Raising a lower bound for paired electrons, one operator at a time: the valence electrons of TiH₃⁺

TiH₃⁺, trigonal planar at the metal. It lies in the xz plane. Bond lengths in Å: Ti–H2, Ti–H3, Ti–H4 1.73. We keep 6 electrons in 9 localized RHF/def2-SVP orbitals, and freeze the other 18. Filled in the mean field: 1 = σ(Ti–H2), 2 = σ(Ti–H3), 3 = σ(Ti–H4). Empty: 4 = sd(Ti), 5 = dxy(Ti), 6 = dyz(Ti), 7 = σ*(Ti–H2), 8 = σ*(Ti–H3), 9 = σ*(Ti–H4).

We keep only the states in which every orbital is empty or holds a pair (seniority zero), so that each orbital is a pseudospin. Let b_p remove the pair from orbital p, and n_p = b_p†b_p. Operators on different orbitals commute, b_p b_p = 0 and b_p b_p† = 1 − n_p. Then H = Σ ε_p n_p + Σ_(p<q) [V_pq n_p n_q + K_pq (b_p†b_q + b_q†b_p)], where ε is the energy of a pair, V the repulsion of two pairs and K the exchange integral. It is defined by these rounded values, in millihartree, and any others are zero.
ε1 = −3983, ε2 = −3984, ε3 = −3984, ε4 = −3853, ε5 = −4282, ε6 = −4282, ε7 = −3698, ε8 = −3698, ε9 = −3698
V12 = 1026, V13 = 1026, V14 = 1269, V15 = 1460, V16 = 1549, V17 = 1505, V18 = 1264, V19 = 1264, V23 = 1026, V24 = 1269, V25 = 1527, V26 = 1483, V27 = 1264, V28 = 1505, V29 = 1264, V34 = 1269, V35 = 1527, V36 = 1483, V37 = 1264, V38 = 1264, V39 = 1505, V45 = 1899, V46 = 1899, V47 = 1471, V48 = 1471, V49 = 1471, V56 = 2299, V57 = 1787, V58 = 1853, V59 = 1853, V67 = 1875, V68 = 1809, V69 = 1809, V78 = 1499, V79 = 1499, V89 = 1499
K12 = 3, K13 = 3, K14 = 11, K15 = 6, K16 = 12, K17 = 135, K18 = 9, K19 = 9, K23 = 3, K24 = 11, K25 = 11, K26 = 7, K27 = 9, K28 = 135, K29 = 9, K34 = 11, K35 = 11, K36 = 7, K37 = 9, K38 = 9, K39 = 135, K45 = 16, K46 = 16, K47 = 26, K48 = 26, K49 = 26, K56 = 24, K57 = 14, K58 = 14, K59 = 14, K67 = 14, K68 = 14, K69 = 14, K78 = 14, K79 = 14, K89 = 14

E₀ is the lowest energy of this H for 3 pairs. Leaving out states can only raise the energy, so a lower bound for this H is not one for the whole active space. ⟨H⟩ is linear in the moments, the expectation values of normal-ordered products. As H is real, we can take the state to be real, so that a product and its adjoint have the same moment. Minimizing ⟨H⟩ over all values of the moments that meet a chosen set of necessary conditions is a semidefinite program, and gives a lower bound (the moment or sum-of-squares hierarchy, or bootstrap).

The conditions that we impose are:
- Products of occupations have the moments of some probability distribution over determinants with 3 pairs. Any other moment has the box bounds ±0.5.
- The square O†O has ⟨O†O⟩ ≥ 0 for every real combination O of the operators in a chosen basis, so that their moment matrix ⟨A†B⟩ is positive semidefinite. The basis can hold products of b, b† and n on up to two orbitals. The matrix has a block for each change in the number of pairs: b (with nb), b† (with nb†), b†b (with 1, n and nn), bb and b†b†. A moment enters the program when it first appears in H or in a condition, so a larger basis can bring new unknowns. So we test a candidate on the known part of its matrix, leaving out the operators whose products with it are new moments.

This H is small enough to diagonalize, so we do that first. To make a trial state, we take the main kets of the exact lowest state, and optimize and round their amplitudes. This trial state, which we don't normalize, gives an upper bound. Its kets list the orbitals that hold a pair.
ψ = 200|1 2 3⟩ − 34|2 3 7⟩ − 34|1 3 8⟩ − 34|1 2 9⟩ + 6|3 7 8⟩ + 6|2 7 9⟩ + 6|1 8 9⟩ − 3|2 3 6⟩ − 2|1 2 4⟩ − 2|1 3 4⟩ − 2|2 3 4⟩ − 2|1 2 5⟩ − 2|1 3 5⟩ − |1 2 6⟩ − |1 3 6⟩ − |1 2 7⟩ − |1 3 7⟩ − |1 2 8⟩ − |2 3 8⟩ − |1 3 9⟩ − |2 3 9⟩ − |7 8 9⟩
Its energy is U ≈ −8943.344, and its correlation energy, counted from its first ket, is 70. The orbitals hold 1.94, 1.94, 1.94, 0.00, 0.00, 0.00, 0.06, 0.06 and 0.06 electrons. By the gap we mean U minus the lower bound, and by a gain or loss a rise or fall of the lower bound. We also use E₀ to judge our progress and decide when to stop.

We start with these operators in the basis:
Block b: b1, b2, b3, b4, b5, b6, b7, b8, b9
The bound is then −8944.068.

At each step we look for single operators or small groups that would rule out the current minimizer, and shortlist them, mainly by cheap estimates that use ψ. We try each candidate by solving again, and keep the one that raises the bound most per operator. Those that we show or work through are picked afterwards: the winner, and a sample that favours large gains and violations. Choices are made before rounding, and ties or very near ties are broken arbitrarily. Gains, losses and computed bounds follow from the rounded gaps, so a very small gain or loss shows as zero. Moments, matrix entries, weights and other diagnostics are each rounded from unrounded values, so they can disagree in the last digits, or show as zero when small. Numbers are computed in floating point unless they are called proved. Proved bounds are rounded outwards, and the windows between them come from the printed numbers, as do percentages. By the minimizer we mean the optimal moments, taken near their analytic centre if they aren't unique.

The dual solution is a certificate: it writes ⟨H⟩ as the bound plus nonnegative terms, such as weighted squares. A term's slack is its value in ψ, so the slacks add up to the gap and show where the bound, or ψ, falls short. In a tight certificate, an operator's square can therefore have a large weight only if the operator nearly annihilates ψ. A certificate's split into squares isn't unique, so squares that we quote in different places can come from different splits. If a square averages to −v at the minimizer, forcing it up to zero should raise the bound by about kv²/2, where k is its stiffness. A new operator often gains more than that, since it allows other squares too. One extra solve gives the stiffness of every square: 1/k = gᵀ(∇²Φ)⁻¹g, where g is the gradient of that average with respect to the independent moments, and Φ = −μ Σ log det is the interior-point solver's barrier, summed over the blocks and scalar inequalities, at the central path's point with μ = gap/200. These estimates can be a poor guide, so we leave them out at steps where box bounds account for much of the gap.

Step 1. The gap is 0.724. We try 22 candidates, and show 6.
Terms with most slack, taking at most one from each block: the square of b5 + 0.97 b7 + 0.94 b8 + 0.94 b9 + … with weight 64 has 0.29; 3.4⟨n2n3n7⟩ has 0.09; 2.8⟨n1n2n9⟩ has 0.07.
add | lowest eigenvector of the enlarged matrix | eigenvalue −v | eigenvector's square in ψ | k | kv²/2 | gain
b3†b1, n3, n1n2 | 0.7 b3†b1 + 0.6 n3 − 0.4 n1n2 | −0.38 | 0.060 | 1.7 | 0.12 | 0.094
n2b1 | 0.7 b1 − 0.6 n2b1 + 0.3 b2 | −0.12 | 0.12 | 5.5 | 0.040 | 0.092
n1b2 | 0.7 b2 − 0.6 n1b2 + 0.3 b1 | −0.12 | 0.12 | 5.5 | 0.040 | 0.092
n1b3 | 0.7 b3 − 0.6 n1b3 + 0.3 b1 | −0.12 | 0.12 | 5.5 | 0.040 | 0.092
n2b3 | 0.7 b3 − 0.6 n2b3 + 0.3 b2 | −0.10 | 0.11 | 1.2 | 0.006 | 0.063
b1†, b2†, b3† | 0.6 b1† + 0.6 b2† + 0.6 b3† | −0.95 | 0.032 | 0.55 | 0.25 | 0.248
We keep n2b1. To see why n2b1 and b1 go together, note that n2b1|1 2 3⟩ = b1|1 2 3⟩. So this ket of ψ is annihilated by n2b1 − b1. Its square averages to 0.028 in ψ, against 0.94 for n2b1 alone. The new certificate has n2b1 in the square of b1 − 0.99 n2b1 + 0.03 b2 + …, with weight 3.0.

Step 2. The gap is 0.632. We try 28 candidates, and show 8.
The minimizer has ⟨n2n7⟩ = 0.000 (0.027 in ψ), ⟨n1n2⟩ = 0.97 and ⟨n2b1†b7⟩ = −0.163. For O = b2b7 + 0.2 b1b2,
⟨O†O⟩ = ⟨n2n7⟩ + 0.04⟨n1n2⟩ + 0.4⟨n2b1†b7⟩ = 0.000 + 0.039 − 0.065 = −0.026, against 0.0009 in ψ.
Adding b1b2 and b2b7 would give the enlarged matrix the lowest eigenvalue −0.026, whose eigenvector's square has stiffness 1900, which suggests a gain of 0.64, except that a gain can't exceed the gap. They gain 0.133.
Other candidates:
add | eigenvector | −v | in ψ | k | kv²/2 | gain
b1†b2, b3†b2 | 0.7 b1†b2 + 0.7 b3†b2 | −0.50 | 0.029 | 1.6 | 0.20 | 0.097
b1†b2, b7†b2 | b1†b2 + 0.2 b7†b2 | −0.026 | 0.0004 | 1900 | 0.64 | 0.133
n1b2 | 0.5 b2 + 0.5 b1 − 0.5 n1b2 − 0.5 n2b1 | −0.010 | 0.015 | 18 | 0.001 | 0.002
n1b3 | 0.7 b3 − 0.6 n1b3 + 0.2 n2b1 + 0.2 b1 | −0.13 | 0.14 | 6.9 | 0.058 | 0.090
n2b7 | 0.8 n2b7 + 0.5 b7 + 0.1 n2b1 + 0.1 b1 + … | −0.042 | 0.0001 | 740 | 0.65 | 0.133
n2b1†, n2b7† | n2b1† + 0.2 n2b7† | −0.026 | 0.0004 | 1900 | 0.64 | 0.133
n1b3†, n3b1†, n2b3† | 0.7 n3b1† + 0.5 n1b3† + 0.5 n2b3† | −0.71 | 0.043 | 0.89 | 0.22 | 0.097
We keep n2b7. Note that n2b7|2 3 7⟩ = n2b1|1 2 3⟩. These kets have amplitudes −34 and 200 in ψ, so they cancel in n2b7 + 0.17 n2b1. Its square averages to 0.00003 in ψ, against 0.027 for n2b7 alone. The new certificate has n2b7 in the square of n2b7 − 0.49 b7 + 0.14 n2b1 − 0.06 b1 + …, with weight 281.

In tables, O combines the new operators, and perhaps some already in the basis, so that its square has a negative average at the minimizer.

Step 3. The gap is 0.499. We try 24 candidates, and show 7.
Terms with most slack: the square of b7 + 0.97 b9 + 0.92 b8 + 0.92 b5 + … with weight 159 has 0.13; 3.0⟨n1n2n9⟩ has 0.08.
The minimizer has ⟨n2b1†b3⟩ = −0.5 (0.00 in ψ; coefficient 0 in ⟨H⟩), ⟨n2⟩ = 0.97, ⟨n3⟩ = 0.97, ⟨n1n3⟩ = 0.96 and ⟨n2n3⟩ = 0.96. For O = n3b1† + n2b3†,
⟨O†O⟩ = [⟨n3⟩ − ⟨n1n3⟩] + [⟨n2⟩ − ⟨n2n3⟩] + 2⟨n2b1†b3⟩ = 0.01 + 0.01 − 1.00 = −0.98, against 0.06 in ψ.
Adding n3b1† and n2b3† gains 0.092.
Other candidates:
add | O | ⟨O†O⟩ | in ψ | gain
b1†b2, b3†b2 | b1†b2 + b3†b2 | −1.0 | 0.06 | 0.090
n1b3 | b3 − 0.9 n1b3 + 0.5 n2b1 | −0.24 | 0.27 | 0.067
n3b1 | n2b1 − 0.9 n3b1 + 0.5 b3 | −0.24 | 0.30 | 0.083
b2†, n2b1†, n2b3† | n2b3† + 0.8 b2† + 0.8 n2b1† | −1.7 | 0.07 | 0.158
n2b1†, n1b3† | n2b1† + n1b3† | −1.0 | 0.06 | 0.090
n2b1†, n2b3† | n2b1† + n2b3† | −1.0 | 0.06 | 0.090
We keep n3b1. Note that n3b1|1 2 3⟩ = b1|1 2 3⟩. So this ket of ψ is annihilated by n3b1 − b1. Its square averages to 0.028 in ψ, against 0.94 for n3b1 alone. The new certificate has n3b1 in the square of n3b1 − 0.51 n2b1 − 0.5 b1 − 0.08 b3, with weight 1.2.

Step 4. The gap is 0.416. We try 31 candidates, and show 8.
The minimizer has ⟨n3n7⟩ = 0.013 (0.027 in ψ), ⟨n7⟩ = 0.03, ⟨n1n3⟩ = 0.96 and ⟨n3b1†b7⟩ = −0.163. For O = n3b7 + 0.6 b7 + 0.3 n3b1,
⟨O†O⟩ = ⟨n3n7⟩ + 0.36⟨n7⟩ + 0.09⟨n1n3⟩ + 1.2⟨n3n7⟩ + 0.96⟨n3b1†b7⟩ = 0.013 + 0.011 + 0.086 + 0.016 − 0.156 = −0.030, against 0.0011 in ψ.
Adding n3b7 would bring in 6 new moments, and give eigenvalue −0.028 and stiffness 24, so we expect 0.009. It gains 0.008.
Other candidates:
add | eigenvector | −v | in ψ | k | kv²/2 | gain
n2, b2†b3 | 0.9 b2†b3 + 0.4 n2 | −0.20 | 0.17 | 4.1 | 0.082 | 0.047
n2, b2†b3, n2n3 | 0.7 b2†b3 + 0.6 n2 − 0.4 n2n3 | −0.37 | 0.047 | 3.3 | 0.23 | 0.061
n2b3 | 0.7 b3 − 0.6 n2b3 + 0.3 b2 − 0.2 n2b1 + … | −0.12 | 0.13 | 9.0 | 0.065 | 0.059
n3b2 | 0.7 b2 − 0.6 n3b2 + 0.3 b3 + 0.2 b1 + … | −0.12 | 0.12 | 9.1 | 0.066 | 0.053
b2†, n2b3† | 0.7 n2b3† + 0.7 b2† | −0.48 | 0.030 | 2.2 | 0.25 | 0.060
b3†, n3b2† | 0.7 n3b2† + 0.7 b3† | −0.48 | 0.030 | 2.2 | 0.25 | 0.060
n2b3†, n3b2† | 0.7 n2b3† + 0.7 n3b2† | −0.49 | 0.029 | 2.1 | 0.25 | 0.061
We keep n2b3.

Step 5. The gap is 0.357. We try 31 candidates, and show 10.
The minimizer has ⟨n3n7⟩ = 0.012 (0.027 in ψ), ⟨n7⟩ = 0.03, ⟨n1n3⟩ = 0.96 and ⟨n3b1†b7⟩ = −0.164. For O = n3b7 + 0.6 b7 + 0.3 n3b1,
⟨O†O⟩ = ⟨n3n7⟩ + 0.36⟨n7⟩ + 0.09⟨n1n3⟩ + 1.2⟨n3n7⟩ + 0.96⟨n3b1†b7⟩ = 0.012 + 0.011 + 0.086 + 0.014 − 0.157 = −0.034, against 0.0011 in ψ.
Adding n3b7 would bring in 6 new moments, and give eigenvalue −0.031 and stiffness 32, so we expect 0.015. It gains 0.015.
Other candidates:
add | eigenvector | −v | in ψ | k | kv²/2 | gain
1, b1†b2, b3†b2 | 0.7 b1†b2 + 0.7 b3†b2 + 0.2 | −0.078 | 0.052 | 13 | 0.040 | 0.014
n1b2 | 0.5 b1 + 0.5 b2 − 0.5 n1b2 − 0.5 n2b1 + … | −0.063 | 0.017 | 16 | 0.032 | 0.015
n1b3 | 0.6 n3b1 + 0.6 n1b3 − 0.3 n2b1 − 0.3 b3 + … | −0.043 | 0.026 | 21 | 0.019 | 0.009
n1b9 | 0.6 n3b1 + 0.4 b9 − 0.4 n1b9 − 0.4 b1 + … | −0.00092 | 0.014 | 740 | <0.001 | 0.000
n2b8 | 0.9 n2b8 + 0.5 b8 + 0.09 b2 + … | −0.00016 | 0.000035 | 920000 | 0.012 | 0.019
n3b2 | 0.5 b2 − 0.5 n3b2 + 0.4 b1 + 0.3 b3 + … | −0.054 | 0.018 | 10 | 0.015 | 0.015
n8b1 | 0.6 b1 − 0.5 n2b1 − 0.4 n8b1 − 0.4 b8 + … | −0.0066 | 0.0052 | 740 | 0.016 | 0.017
b1†, b2†, b3† | 0.6 b2† + 0.6 b1† + 0.5 b3† | −0.18 | 0.032 | 11 | 0.18 | 0.046
b2†, n2b1†, n2b3† | 0.6 b2† + 0.6 n2b1† + 0.5 n2b3† | −0.18 | 0.031 | 9.0 | 0.15 | 0.045
We keep n2b8. The new certificate has n2b8 in the square of n2b8 − 0.43 b8 − 0.07 b2 + …, with weight 1804.

Step 6. The gap is 0.338. We try 30 candidates, and show 10.
Terms with most slack: the square of b9 + 0.89 b5 + 0.56 b6 + 0.56 b7 + … with weight 196 has 0.11; 1.6⟨n1n2n9⟩ has 0.042.
The minimizer has ⟨n3n7⟩ = 0.012 (0.027 in ψ), ⟨n7⟩ = 0.03, ⟨n1n3⟩ = 0.96 and ⟨n3b1†b7⟩ = −0.164. For O = n3b7 + 0.6 b7 + 0.3 n3b1,
⟨O†O⟩ = ⟨n3n7⟩ + 0.36⟨n7⟩ + 0.09⟨n1n3⟩ + 1.2⟨n3n7⟩ + 0.96⟨n3b1†b7⟩ = 0.012 + 0.011 + 0.086 + 0.014 − 0.157 = −0.034, against 0.0011 in ψ.
Adding n3b7 would bring in 7 new moments, and give eigenvalue −0.031 and stiffness 33, so we expect 0.016. It gains 0.015.
Other candidates:
add | eigenvector | −v | in ψ | k | kv²/2 | gain
1, b1†b2, b3†b2 | 0.7 b1†b2 + 0.7 b3†b2 + 0.1 | −0.078 | 0.052 | 14 | 0.043 | 0.015
n1b2 | 0.5 b1 + 0.5 b2 − 0.5 n1b2 − 0.5 n2b1 + … | −0.063 | 0.017 | 16 | 0.032 | 0.015
n2b9 | 0.8 n2b9 + 0.5 b9 + 0.1 n2b3 + 0.1 b3 + … | −0.020 | 0.0001 | 51 | 0.010 | 0.011
n3b2 | 0.5 b2 − 0.5 n3b2 + 0.4 b1 + 0.3 b3 + … | −0.054 | 0.018 | 10 | 0.015 | 0.015
n8b1 | 0.6 b1 − 0.5 n2b1 − 0.4 n8b1 − 0.4 b8 + … | −0.0066 | 0.0052 | 760 | 0.017 | 0.016
b1†, b2†, b3† | 0.6 b2† + 0.6 b1† + 0.5 b3† | −0.18 | 0.032 | 12 | 0.19 | 0.046
b1†, b2†, n2b3† | 0.6 b2† + 0.6 b1† + 0.5 n2b3† | −0.18 | 0.032 | 10 | 0.16 | 0.045
b2†, n2b1†, n2b3† | 0.6 b2† + 0.6 n2b1† + 0.5 n2b3† | −0.18 | 0.031 | 10 | 0.16 | 0.045
b1†b2†, b2†b8† | 0.7 b2†b8† − 0.7 b1†b2† | −0.025 | 0.0007 | 160 | 0.050 | 0.019
We keep n8b1.

Step 7. The gap is 0.322. We try 31 candidates, and show 7.
(a) The minimizer has ⟨b2†b3⟩ = −0.13 (0.00 in ψ; coefficient 6 in ⟨H⟩, counting every term with this moment), ⟨n2b1†b3⟩ = −0.07 (0.00 in ψ; coefficient 0 in ⟨H⟩), ⟨n2⟩ = 0.97, ⟨n3⟩ = 0.97, ⟨n1n3⟩ = 0.96, ⟨n2n3⟩ = 0.95 and ⟨n3b1†b2⟩ = −0.02. For O = n2b3† + 0.9 n3b2† + 0.6 n3b1†,
⟨O†O⟩ = [⟨n2⟩ − ⟨n2n3⟩] + 0.81[⟨n3⟩ − ⟨n2n3⟩] + 0.36[⟨n3⟩ − ⟨n1n3⟩] + 1.8⟨b2†b3⟩ + 1.2⟨n2b1†b3⟩ + 1.08⟨n3b1†b2⟩ = 0.02 + 0.02 + 0.00 − 0.23 − 0.08 − 0.02 = −0.29, against 0.067 in ψ.
Adding n3b1†, n2b3† and n3b2† would give eigenvalue −0.14 and stiffness 6.8, so we expect 0.067. They gain 0.028.
(b) The minimizer has ⟨b1†b3⟩ = −0.076 (0.00 in ψ; coefficient 6 in ⟨H⟩), ⟨n1⟩ = 0.97 and ⟨n1n3⟩ = 0.962. For O = b1 + b3 − n1b3 − n3b1,
⟨O†O⟩ = ⟨n1⟩ + ⟨n3⟩ + 2⟨n1n3⟩ + 2⟨b1†b3⟩ − 4⟨n1n3⟩ = 0.970 + 0.970 + 1.924 − 0.152 − 3.848 = −0.136, against 0.059 in ψ.
Adding n1b3 would bring in 9 new moments, and give eigenvalue −0.046 and stiffness 35, so we expect 0.037. It gains 0.014.
Gains from other candidates: the constant, b1†b3 and b7†b3 → 0.030; n1b2 → 0.003; n3b2 → 0.015; n3b7 → 0.023; n2b3† and n3b2† → 0.015.
We keep n3b7. Note that n3b7|2 3 7⟩ = n3b1|1 2 3⟩. These kets have amplitudes −34 and 200 in ψ, so they cancel in n3b7 + 0.17 n3b1. Its square averages to 0.00003 in ψ, against 0.027 for n3b7 alone. The new certificate has n3b7 in the square of n3b7 − 0.5 b7 + 0.15 n3b1 − 0.08 b1 + …, with weight 328.

Step 8. The gap is 0.299. We try 29 candidates, and show 9.
add | eigenvector | −v | in ψ | k | kv²/2 | gain
1, b3†b2, b9†b2 | b3†b2 + 0.2 b9†b2 + 0.07 | −0.027 | 0.0059 | 270 | 0.10 | 0.058
b3†b2, b9†b2 | b3†b2 + 0.2 b9†b2 | −0.021 | 0.0003 | 270 | 0.060 | 0.037
n1b3 | 0.6 n3b1 + 0.5 n1b3 − 0.3 n2b1 − 0.3 b3 + … | −0.055 | 0.028 | 5.4 | 0.008 | 0.010
n1b9 | 0.6 b9 − 0.5 n1b9 + 0.5 n3b1 − 0.3 n2b1 + … | −0.0068 | 0.011 | 410 | 0.009 | 0.009
n2b9 | 0.8 n2b9 + 0.5 b9 + 0.1 b3 + 0.1 n2b3 + … | −0.035 | 0.0001 | 100 | 0.061 | 0.037
n9b1 | 0.7 n3b1 + 0.5 n9b1 − 0.4 b1 + 0.3 b9 + … | −0.0039 | 0.0053 | 460 | 0.003 | 0.009
b2†, n2b1†, n2b3† | 0.7 n2b3† + 0.5 n2b1† + 0.4 b2† | −0.12 | 0.031 | 2.1 | 0.015 | 0.012
n2b3†, n2b9† | n2b3† + 0.2 n2b9† | −0.021 | 0.0003 | 270 | 0.060 | 0.037
b2b3, b2b9 | b2b9 + 0.2 b2b3 | −0.021 | <0.0001 | 270 | 0.060 | 0.037
We keep n2b9. Note that n2b9|1 2 9⟩ = n2b3|1 2 3⟩. These kets have amplitudes −34 and 200 in ψ, so they cancel in n2b9 + 0.17 n2b3. Its square averages to 0.00003 in ψ, against 0.027 for n2b9 alone. The new certificate has n2b9 in the square of n2b9 − 0.5 b9 + 0.17 n2b3 − 0.09 b3 + …, with weight 1564.

Step 9. The gap is 0.262. We try 31 candidates, and show 8.
add | eigenvector | −v | in ψ | k | kv²/2 | gain
b1†b2, b3†b2 | 0.7 b1†b2 + 0.7 b3†b2 | −0.13 | 0.029 | 20 | 0.17 | 0.029
n1b2 | 0.6 n2b1 + 0.5 n8b1 − 0.4 n3b1 + 0.3 n1b2 + … | −0.0041 | 0.012 | 84 | 0.001 | 0.003
n1b3 | 0.6 n1b3 + 0.5 n3b1 − 0.3 b3 − 0.3 b1 + … | −0.093 | 0.031 | 39 | 0.17 | 0.031
n3b2 | 0.5 b3 + 0.5 b2 − 0.5 n3b2 − 0.5 n2b3 + … | −0.071 | 0.019 | 20 | 0.050 | 0.019
n9b1 | 0.6 n3b1 + 0.5 n9b1 − 0.4 b1 + 0.3 n2b9 + … | −0.010 | 0.0090 | 1700 | 0.085 | 0.033
b1†, n1b3† | 0.7 n1b3† + 0.7 b1† | −0.13 | 0.030 | 24 | 0.20 | 0.029
n1b3†, n3b1† | 0.7 n1b3† + 0.7 n3b1† | −0.13 | 0.029 | 24 | 0.20 | 0.029
b1†b3†, b3†b9† | 0.7 b3†b9† − 0.7 b1†b3† | −0.027 | 0.0007 | 750 | 0.27 | 0.035
We keep n9b1.

With 9 operators added, the bound is −8943.573 and the gap is 0.229. We stop here, because little is left to gain in this way.

To see which of the first 8 choices still matter, we take each out of the final basis in turn:
operators | gain when added | loss if removed now
n2b1 | 0.092 | 0.185
n2b7 | 0.133 | 0.079
n3b1 | 0.083 | 0.190
n2b3 | 0.059 | 0.139
n2b8 | 0.019 | 0.019
n8b1 | 0.016 | 0.015
n3b7 | 0.023 | 0.081
n2b9 | 0.037 | 0.061

For a proof in whole numbers, we take the conditions that we chose, and leave out operators or split blocks wherever that loses little. We then search for whole numbers near their sum-of-squares certificate for 10⟨H⟩, by lattice reduction and simulated annealing. Each Gram matrix Z below is given by its lower triangle. It is positive semidefinite, since in Gaussian elimination every pivot is positive, and so Σ Z_AB ⟨A†B⟩ ≥ 0.

n2b8: 16952
n2b9: 154 15511
n2b7: 281 205 13656
b8: −7584 −154 −213 7839
b9: 0 −7703 −166 140 7728
b7: −68 −39 −6563 140 140 7248
b5: 0 0 0 140 140 140 6370
b6: 0 0 0 140 140 140 240 6320
b4: 0 0 0 260 260 260 160 160 5637
n3b7: 0 0 −199 0 0 −1537 0 0 0 3538
n2b1: 229 182 2366 −101 −91 −1160 0 0 0 0 538
b1: −128 −91 −1206 90 90 1350 60 120 110 −334 −331 489
n2b3: 189 2599 210 −81 −1325 −55 0 0 0 −3 64 −25 441
n3b1: 0 0 0 0 0 −324 0 0 0 658 0 −190 −2 251
b3: −108 −1274 −155 90 1350 90 110 70 110 −2 −39 30 −223 0 241
b2: −1321 −90 −118 1350 90 90 110 70 110 0 −33 30 −26 0 30 236
n9b1: 0 3 0 0 0 0 0 0 0 0 8 −138 0 131 0 0 148
n8b1: −40 0 0 0 0 0 0 0 0 0 103 −93 0 −9 0 0 0 90
Pivots: 16952, 15510, 13649, 4445, 3900, 4090, 6356, 6298, 5584, 2881, 124, 126, 0.94, 0.29, 0.16, 0.10, 7.5, 0.47

Subtract the averages of all these from 10⟨H⟩. For example, these coefficients of 10⟨H⟩ split as follows:
⟨b1†b4⟩: 220 = 220 (b)
⟨b1†b6⟩: 240 = 240 (b)
⟨b1†b7⟩: 2700 = 2700 (b)
⟨b2†b8⟩: 2700 = 2700 (b)
⟨b3†b9⟩: 2700 = 2700 (b)
The part of the remainder that has only occupations is −40319⟨n1⟩ − 40076⟨n2⟩ − 40081⟨n3⟩ − 44167⟨n4⟩ − 49190⟨n5⟩ − 49140⟨n6⟩ − 44228⟨n7⟩ − 44819⟨n8⟩ − 44708⟨n9⟩ + 10384⟨n1n2⟩ + 10389⟨n1n3⟩ + 12690⟨n1n4⟩ + 14600⟨n1n5⟩ + 15490⟨n1n6⟩ + 15050⟨n1n7⟩ + 12736⟨n1n8⟩ + 12768⟨n1n9⟩ + 10265⟨n2n3⟩ + 12690⟨n2n4⟩ + 15270⟨n2n5⟩ + 14830⟨n2n6⟩ + 12110⟨n2n7⟩ + 13266⟨n2n8⟩ + 12535⟨n2n9⟩ + 12690⟨n3n4⟩ + 15270⟨n3n5⟩ + 14830⟨n3n6⟩ + 12176⟨n3n7⟩ + 12640⟨n3n8⟩ + 15050⟨n3n9⟩ + 18990⟨n4n5⟩ + 18990⟨n4n6⟩ + 14710⟨n4n7⟩ + 14710⟨n4n8⟩ + 14710⟨n4n9⟩ + 22990⟨n5n6⟩ + 17870⟨n5n7⟩ + 18530⟨n5n8⟩ + 18530⟨n5n9⟩ + 18750⟨n6n7⟩ + 18090⟨n6n8⟩ + 18090⟨n6n9⟩ + 14990⟨n7n8⟩ + 14990⟨n7n9⟩ + 14990⟨n8n9⟩ − 206⟨n1n2n8⟩ − 16⟨n1n2n9⟩ + 18⟨n1n3n8⟩ − 262⟨n1n3n9⟩ + 398⟨n2n3n7⟩.
Its lowest values on determinants are −89438 on n1n2n3, −89436 on n1n3n8, −89436 on n2n3n7, −89432 on n1n2n9, −89377 on n2n7n9 and −89372 on n2n3n6.
Every other moment cancels.
So E₀ ≥ −89438/10. The computed bound was −8943.573, so this shorter proof gives up 0.227.

With the trial state, we have proved −8943.800 ≤ E₀ ≤ −8943.344, a window of 0.456, or 0.65% of ψ's correlation energy. Our earlier diagonalization gave E₀ ≈ −8943.449, so the lower bound is off by 0.351 and the upper by 0.105.